A one-dimensional complex A₄B with contact forces

The real line holds four bosons A of mass 3 and charge −1 and one particle B of mass 2 and charge 4. H = Σpᵢ²/2mᵢ + Σgᵢⱼδ(xᵢ − xⱼ) over ten pairs (ħ = 1), with the charges' products g(AA) = 1 and g(AB) = −4. Is A₄B stable, and where is the bottom E of its spectrum?

Decimal bounds are rounded outwards (lower ones down, upper ones up). Percentages come from the printed bounds.

A pair of reduced mass μ has the cusp exp(−κ|x|), with κ = −μg: κ(AA) = −1 × 3/2 = −3/2 and κ(AB) = 4 × 6/5 = 24/5. So AB is bound at −½ × 24/5 × 4 = −48/5.

Hall–Post: the internal kinetic energy is the sum of the pairs' relative ones with weights (mᵢ + mⱼ)/14, and each weight divides that pair's energy. Dropping the AA repulsion leaves E ≥ −4 × (48/5)/(5/14) = −2688/25 = −107.5200.

Barta: E is at least the least Hψ/ψ of any positive ψ. The product ψ of the ten cusps cancels every δ, and decays in each gap at the rate a = Σκ of the pairs spanning it. With vᵢ = −∂ᵢ ln ψ/mᵢ, the three orderings up to reflection have
ordering | a | v | Hψ/ψ = −Σ½mv² | probability
AAAAB | 3/10, 18/5, 99/10, 96/5 | −1/10, −11/10, −21/10, −31/10, 48/5 | −3/200 − 363/200 − 1323/200 − 2883/200 − 2304/25 = −5751/50 | 1/153
AAABA | 3/10, 18/5, 99/10, 3/10 | −1/10, −11/10, −21/10, 24/5, 1/10 | −3/200 − 363/200 − 1323/200 − 576/25 − 3/200 = −63/2 | 64/153
AABAA | 3/10, 18/5, 18/5, 3/10 | −1/10, −11/10, 0, 11/10, 1/10 | −3/200 − 363/200 − 363/200 − 3/200 = −183/50 | 88/153
The least value, in AAAAB, proves E ≥ −5751/50 = −115.0200. The probabilities go as 1/Πa, halved for AABAA with no separate mirror image, and averaging gives E ≤ −481/30 ≤ −16.0333.

The v need not be a gradient. Squaring ∂ᵢ + mᵢvᵢ proves E ≥ −max Σ½mv² whenever the separation speeds of two neighbours, before and after their exchange, add up to at least −2g: −2 for AA and 8 for AB. The optimum rounds to this, with v reversed and negated in mirror images.
ordering | v | Σ½mv²
AAAAB | 0, −0.15, −1.15, −2.15, 5.19 | 35.88735
AAABA | −0.61, −1.61, −2.61, 2.5, 3.16 | 35.89285
AABAA | −1.89, −2.89, 0, 2.89, 1.89 | 35.7726
In AAABA, for instance, AA has 2 × (−1) = −2, AB has 5.11 + 2.89 = 8 with AABAA and BA has 0.66 + 7.34 = 8 with AAAAB. Hence E ≥ −35.89285.

For an upper bound, let the rate in a gap depend freely on the two groups that it separates: a = 4.3 for A–A₃B, 14 for B–A₄, 8.6 for A₂–A₂B and 11.8 for AB–A₃.
ordering | probability | v | Σ½mv² | contacts Σga
AAAAB | 0.1541 | −43/30, −43/30, −16/15, −11/15, 7 | 57.68 | 4.3 + 8.6 + 11.8 − 56 = −31.3
AAABA | 0.5017 | −43/30, −43/30, −16/15, 3.75, 43/30 | 25.01 | 4.3 + 8.6 − 47.2 − 17.2 = −51.5
AABAA | 0.3442 | −43/30, −43/30, 0, 43/30, 43/30 | 12.33 | 4.3 − 34.4 − 34.4 + 4.3 = −60.2
The unrounded entries give E ≤ −25.7014, and sums of 3, 8 and 24 such functions, with identical particles told apart and then symmetrized, give −27.5526, −27.9218 and −28.1106 (7.4 s).

Against E ≤ −28.1106, relative gaps are 282% for Hall–Post, 309% for Barta and 28% for the unrounded v, whose bound is −35.8657 (10 ms). Dropping the AA repulsion lowers that to −48.189.

The same bound on the fragments gives thresholds of at least −28.1267 for A + A₃B, at least −19.2517 for A₂ + A₂B, −48/5 for AB + A₃ and 0 for B + A₄. The upper bound is not below the value for A + A₃B, so stability is left open.